Casimir bounds for Fe₄Ni₂ as a face-sharing double cubane

Sites 1, 2 are Ni²⁺ (s = 1); sites 3, 4, 5, 6 are Fe³⁺ (s = 5/2). H = Σ J Sᵢ·Sⱼ over 11 bonds (model values, cm⁻¹):
J = 10 on 1–3, 1–4, 1–5, 1–6, 2–3, 2–4, 2–5, 2–6, 3–4, 5–6
J = −8 on 1–2
Bound E₀, the lowest of its 11,664 energies, by splitting H into solvable pieces.

Bounds are rounded outwards (lower ones down, upper ones up). Gaps, the slack and its shares come from the printed numbers.

If H is a sum of pieces, E₀ is at least the sum of their lowest eigenvalues. S(A) sums the spins on the sites A, so S(A)² = Σ s(s+1) + 2Σ Sᵢ·Sⱼ. Two such spins of sizes a and b, coupled to c (written a ⊗ b → c), have S(A)·S(B) = [c(c+1) − a(a+1) − b(b+1)]/2. Images are under the 16 symmetries generated by (5 6), (3 4), (3 5)(4 6) and (1 2).

Minimizing each bond, E₀ ≥ −8×1×1 − 8×10×1×(5/2 + 1) − 2×10×(5/2)×(5/2 + 1) = −463. That would need S₁·S(3,4,5,6) = −4×3.5 = −14, below its minimum −11.

A star is a site with some of its neighbours. A linear program shares the couplings among stars:
  5 S₁·S(3,4,5,6) ≥ −5×1×(10 + 1) = −55; likewise S₂·S(3,4,5,6)
  5 S₃·S(1,2,4) ≥ −5×(5/2)×(9/2 + 1) = −68.75; likewise S₄·S(1,2,3), S₅·S(1,2,6) and S₆·S(1,2,5)
  −8 S₁·S₂ ≥ −8×1×1 = −8
Pairs in several pieces get their full J: 2×5 = 10 on 1–3, 3–4 (and pairs equivalent by symmetry). So E₀ ≥ −2×55 − 4×68.75 − 8 = −393. No weights do better: ⟨Sᵢ·Sⱼ⟩ = 1 on 1–2; −2.75 on 1–3, 1–4, 1–5, 1–6, 2–3, 2–4, 2–5, 2–6; −8.25 on 3–4, 5–6 obeys all such inequalities at this energy. But it makes S(1,2,3,4)² = 21.5 + 2×(1 − 4×2.75 − 8.25) = −15, below its minimum 0.

Adding triangles and tetrahedra:
  5 S(1,2,3,4)² ≥ 0; likewise S(1,2,5,6)²
  −28 S₁·S₂ ≥ −28×1×1 = −28
Pairs in several pieces get their full J: 2×10 − 28 = −8 on 1–2 (and pairs equivalent by symmetry). Subtract the squares' s(s+1) terms, 20×2 + 20×8.75 = 215. So E₀ ≥ −28 − 215 = −243. Bicliques such as S(1,2)·S(3,4,5,6) gain nothing.

S(A)², S(B)² and S(A)·S(B) commute, so mixed pieces are solvable too, bonded or not:
  9.2 S₁·S(3,4,5,6) + 1.2 S(3,4,5,6)² is least at 1 ⊗ 3 → 2: 9.2×(−4) + 1.2×12 = −22.4 [2 images]
  0.8 S(1,2)·S(3,4) − 2 S(1,2)² + 0.6 S(3,4)² is least at 2 ⊗ 2 → 0: 0.8×(−6) − 2×6 + 0.6×6 = −13.2 [2 images]
  −4.8 S(3,4)·S(5,6) + 2 S(3,4)² + 2 S(5,6)² is least at 5 ⊗ 5 → 10: −4.8×25 + 2×30 + 2×30 = 0
Pairs in several pieces get their full J: −2×4 = −8 on 1–2; 9.2 + 0.8 = 10 on 1–3; 4 + 2×2.4 + 1.2 = 10 on 3–4; 2×2.4 − 4.8 = 0 on 3–5 (and pairs equivalent by symmetry). Subtract the squares' s(s+1) terms, −8×2 + 20×8.75 = 159. So E₀ ≥ −2×22.4 − 2×13.2 − 159 = −230.2.

Any state's mean energy bounds E₀ from above. A collinear state with 3, 5 down frustrates 1–4, 1–6, 2–4, 2–6 and gives −2×62.5 − 4×25 − 8 + 4×25 = −133. In a coupled state Sᵢ acts as gᵢS(A) (projection theorem), with g = 1 at first. Joining A to B adds the energy K times the product S(A)·S(B), where K = Σ J gᵢgⱼ over the bonds between them:
  Align S(1,2) to 2: g = 1/2, inner bonds −8×1 = −8.
  S₃ with S₄, 5/2 ⊗ 5/2 → 1: product (2 − 8.75 − 8.75)/2 = −7.75, K = 10, energy −77.5; g scales by 1/2 and 1/2.
  S₅ with S₆, 5/2 ⊗ 5/2 → 1: product (2 − 8.75 − 8.75)/2 = −7.75, K = 10, energy −77.5; g scales by 1/2 and 1/2.
  S(3,4) with S(5,6), 1 ⊗ 1 → 2: product (6 − 2 − 2)/2 = 1, K = 0, energy 0; g scales by 1/2 and 1/2.
  S(1,2) with S(3,4,5,6), 2 ⊗ 2 → 0: product (0 − 6 − 6)/2 = −6, K = 8×10×(1/4)×(1/2) = 10, energy −60.
So E₀ ≤ −8 − 2×77.5 − 60 = −223, with S = 0.

method | certified E₀ | relative gap to −223.00
11 bonds | ≥ −463.00 | 108%
+ 68 stars | ≥ −393.00 | 76%
+ 10 triangles and tetrahedra | ≥ −243.00 | 9.0%
+ 15 bicliques | ≥ −243.00 | 9.0%
5 pieces as above | ≥ −230.20 | 3.2%
best mixed pieces found (<0.1 s) | ≥ −230.15 | 3.2%
SDP, ⟨O†O⟩ ≥ 0 for O linear in the spins (4 moments, <0.1 s) | ≥ −271.01 | 22%
SDP, O quadratic (24 moments, <0.1 s) | ≥ −226.55 | 1.6%
collinear | ≤ −133.00 | 40%
coupled | ≤ −223.00 | 0
diagonalization (blocks ≤ 198, <0.1 s) | −223.0001 to −222.9999 | <0.001%

Uncertified ⟨Sᵢ·Sⱼ⟩, averaged over images, in one of the degenerate ground states (coupled state in brackets): 1.00 (1.00) on 1–2, −0.75 (−0.75) on 1–3, −7.75 (−7.75) on 3–4. The last split's slack, −223 + 230.2 = 7.2, divides among its pieces by how far their means in that state (from unrounded correlations) exceed their minima:
piece | mean | minimum | share with images
9.2 S₁·S(3,4,5,6) + 1.2 S(3,4,5,6)² | −20.4 | −22.4 | 56%
−4.8 S(3,4)·S(5,6) + 2 S(3,4)² + 2 S(5,6)² | 3.2 | 0 | 44%
0.8 S(1,2)·S(3,4) − 2 S(1,2)² + 0.6 S(3,4)² | −13.2 | −13.2 | 0%